Classical Heisenberg spins on the bcc lattice, with J₁, J₂, J₄ and J₆

The infinite bcc lattice consists of the integer points (x, y, z) with all three coordinates even or all odd, with metric R² = x² + y² + z². Each site has a classical unit vector S in three dimensions, and H = Σ J Sᵢ·Sⱼ, counting each pair once, with couplings labelled by symmetry class.

class | R² | example | pairs per site
1 | 3 | (0,0,0) to (1,1,1) | 4
2 | 4 | (0,0,0) to (2,0,0) | 3
4 | 11 | (0,0,0) to (3,1,1) | 12
6 | 16 | (0,0,0) to (4,0,0) | 3

Bound the ground-state energy per site, E₀, for (J₁, J₂, J₄, J₆) = (5, 1, −5, −4), (−8, 6, −1, 3), (4, 4, −2, −1) and (6, 2, −2, 1).

Decimal bounds are rounded outwards (lower ones down, upper ones up). The field that saturates the spins is rounded up, and gaps come from the printed bounds.

The Luttinger–Tisza method relaxes |S| = 1 on every site to ⟨|S|²⟩ = 1 on average. The energy is then a quadratic form in Fourier modes, so E₀ ≥ min λ(k), where λ is Λ = ½ Σ J e^(ik·r), summed over the separations r. Here k·r = ux + vy + wz.
Λ = 4J₁ cos u cos v cos w + J₂(cos 2u + cos 2v + cos 2w) + 4J₄(cos 3u cos v cos w + cos u cos 3v cos w + cos u cos v cos 3w) + J₆(cos 4u + cos 4v + cos 4w)

Symmetric points of the zone give:
k₁ = (0°, 0°, 0°): 4J₁ + 3J₂ + 12J₄ + 3J₆
k₂ = (180°, 0°, 0°): 3J₂ + 3J₆ − 4J₁ − 12J₄
k₃ = (90°, 90°, 0°): 3J₆ − J₂
k₄ = (90°, 90°, 90°): 3J₆ − 3J₂

For (5, 1, −5, −4), in terms of each class's mean C = ⟨Sᵢ·Sⱼ⟩, the energy per site is E = 20C₁ + 3C₂ − 60C₄ − 12C₆ ≥ −95. A squared sum of the spins a, b, c, … of a cluster is never negative, and averaging it over the cluster's symmetry images constrains these means. Brackets give the classes of its pairs. Elaborate squares can do better than simple ones, but are listed only where they match the best bound from λ.
On the tetrahedron a (3,1,−1), b (0,0,0), c (0,2,0), d (3,1,1) [ad, bc in class 2; ab, ac, bd, cd in 4], ⟨|b + c − a − d|²⟩ = 4 + 4C₂ − 8C₄, so L₁ = 1 + C₂ − 2C₄ ≥ 0.
On the 4-site cluster a (0,0,0), b (2,0,0), c (−1,1,1), d (3,1,1) [ac, bd in 1; ab in 2; ad, bc in 4; cd in 6], ⟨|b + d − a − c|²⟩ = 4 + 4C₁ − 2C₂ − 4C₄ − 2C₆, so L₂ = 2 + 2C₁ − C₂ − 2C₄ − C₆ ≥ 0. So E + 49 = 13L₁ + 10L₂ + 14(1 − C₄) + 2(1 − C₆) ≥ 0.
In floating point, λ = −49, 31, −13, −15 at the symmetric points. The least found is −49, at k₁.
Collinear spins at azimuth k·r on the site at r, with k = (0°, 0°, 0°), all at polar angle 90° (as whenever none is given), have C = (1, 1, 1, 1) and E = −49. So E₀ = −49. Relative to the size of the upper bound, the gaps were 94% (bonds) and 0 (squares).

For (−8, 6, −1, 3), E = −32C₁ + 18C₂ − 12C₄ + 9C₆ ≥ −71.
On the square a (0,−2,0), b (−2,0,0), c (2,0,0), d (0,2,0) [ab, ac, bd, cd in a further class 3, with R² = 8; ad, bc in 6], ⟨|a − b − c + d|²⟩ = 4 + 4C₆ − 8C₃, so 1 + C₆ − 2C₃ ≥ 0. On a (1,1,−1), b (0,0,0), c (2,0,0), d (0,2,0), e (2,2,0), f (1,1,1), g (1,1,3) [ab, ac, ad, ae, bf, cf, df, ef in 1; af, bc, bd, ce, de, fg in 2; be, cd in 3; bg, cg, dg, eg in 4; ag in 6], ⟨|2a − b − c − d − e + f + g|²⟩ = 10 − 24C₁ + 14C₂ − 8C₄ + 4C₆ + 4C₃, so 5 − 12C₁ + 7C₂ − 4C₄ + 2C₆ + 2C₃ ≥ 0. Adding these two cancels C₃ and leaves L₃ = 6 − 12C₁ + 7C₂ − 4C₄ + 3C₆ ≥ 0.
On the square a (0,−2,0), b (−2,0,0), c (2,0,0), d (0,2,0) [ab, ac, bd, cd in 3; ad, bc in 6], ⟨|a − b − c + d|²⟩ = 4 + 4C₆ − 8C₃, so 1 + C₆ − 2C₃ ≥ 0. On the tetrahedron a (−2,0,0), b (2,0,0), c (0,−2,2), d (0,2,2) [ac, ad, bc, bd in a further class 5, with R² = 12; ab, cd in 6], ⟨|a + b − c − d|²⟩ = 4 + 4C₆ − 8C₅, so 1 + C₆ − 2C₅ ≥ 0. On a (0,0,0), b (2,0,0), c (−1,1,1), d (3,1,1), e (0,2,2), f (2,2,2) [ac, bd, ce, df in 1; ab, ef in 2; ae, bf in 3; ad, bc, cf, de in 4; af, be in 5; cd in 6], ⟨|a + b − 2c − 2d + e + f|²⟩ = 12 − 16C₁ + 4C₂ − 16C₄ + 8C₆ + 4C₃ + 4C₅, so 3 − 4C₁ + C₂ − 4C₄ + 2C₆ + C₃ + C₅ ≥ 0. Adding these three with weights 1, 1 and 2 cancels C₃ and C₅ and leaves 8 − 8C₁ + 2C₂ − 8C₄ + 6C₆ ≥ 0, or L₄ = 4 − 4C₁ + C₂ − 4C₄ + 3C₆ ≥ 0. So E + 17 = (5/2)L₃ + (1/2)L₄ ≥ 0.
Here λ = −17, 71, 3, −9 at the symmetric points. The least found is −17, at k₁.
Collinear spins with k = (0°, 0°, 0°) have C = (1, 1, 1, 1) and E = −17. So E₀ = −17. The gaps were 318% (bonds) and 0 (squares).

For (4, 4, −2, −1), E = 16C₁ + 12C₂ − 24C₄ − 3C₆ ≥ −55.
On the tetrahedron a (0,0,0), b (2,0,0), c (1,−1,1), d (1,1,1) [ac, ad, bc, bd in 1; ab, cd in 2], ⟨|a + b + c + d|²⟩ = 4 + 8C₁ + 4C₂, so L₅ = 1 + 2C₁ + C₂ ≥ 0.
On the tetrahedron a (0,0,0), b (0,2,0), c (1,1,1), d (3,1,1) [ac, bc in 1; ab, cd in 2; ad, bd in 4], ⟨|a + b + c − d|²⟩ = 4 + 4C₁ − 4C₄, so L₆ = 1 + C₁ − C₄ ≥ 0.
On a (0,0,0), b (−1,1,1), c (3,1,1), d (1,3,1), e (0,0,2) [ab, be in 1; ae in 2; bd, cd in 3; ac, ad, ce, de in 4; bc in 6], L₇ = ⟨|a + b − c − d + e|²⟩ = 5 + 4C₁ + 2C₂ − 8C₄ − 2C₆ ≥ 0. So E + 37/2 = 5L₁ + 4L₅ + 2L₆ + (3/2)L₇ ≥ 0.
Here λ = 1, 17, −7, −15 at the symmetric points. The least found is −15, at k₄. A grid of N steps along each reciprocal period misses at most B(2π/N)²/8, where B sums bounds on Λ's second derivatives in those phases. With B = 204, the grids N = 8, 64, 8192 (refined only where needed, in interval arithmetic) each have the least λ = −15, and so prove E₀ ≥ −30.8, −15.25, −15.0001, in 0.1 s.
Coplanar spins with k = (90°, 90°, 90°) have C = (0, −1, 0, 1) and E = −15. So −15.0001 ≤ E₀ ≤ −15. The gaps were 267% (bonds), 23% (squares) and 0.00067% (Luttinger–Tisza, all from the grid and rounding). The lower bound used only ⟨|S|²⟩ = 1, so it holds for every mode. The uniform mode has eigenvalue 1, so at magnetization M, E ≥ −15.0001 + 16.0001M², and a field h ≥ 32.01, which adds −hM, saturates the spins.

For (6, 2, −2, 1), E = 24C₁ + 6C₂ − 24C₄ + 3C₆ ≥ −57. Better, E + 27 = 3L₁ + 3L₅ + 18L₆ + 3(1 + C₆) ≥ 0.
Here λ = 9, 9, 1, −3 at the symmetric points. A numerical search suggests the line k = (180° − q, q, q). Along it, with t = cos q, λ = 96t⁵ + 24t⁴ − 96t³ − 12t² − 3, which is least at t = 0.7240. The least found is −20.0312, at k = (136.4°, 43.6°, 43.6°). With B = 204, the grids N = 8, 64, 8192 have the least λ = −19.9706, −19.9858, −20.0312, and so prove E₀ ≥ −35.8, −20.24, −20.0313, in 0.2 s.
Coplanar spins with k = (136.4°, 43.6°, 43.6°) have C = (−0.379774, 0.048850, 0.342670, −0.995227) and E ≤ −20.0312. So −20.0313 ≤ E₀ ≤ −20.0312. The gaps were 185% (bonds), 35% (squares) and 0.00050% (Luttinger–Tisza, all from the grid and rounding).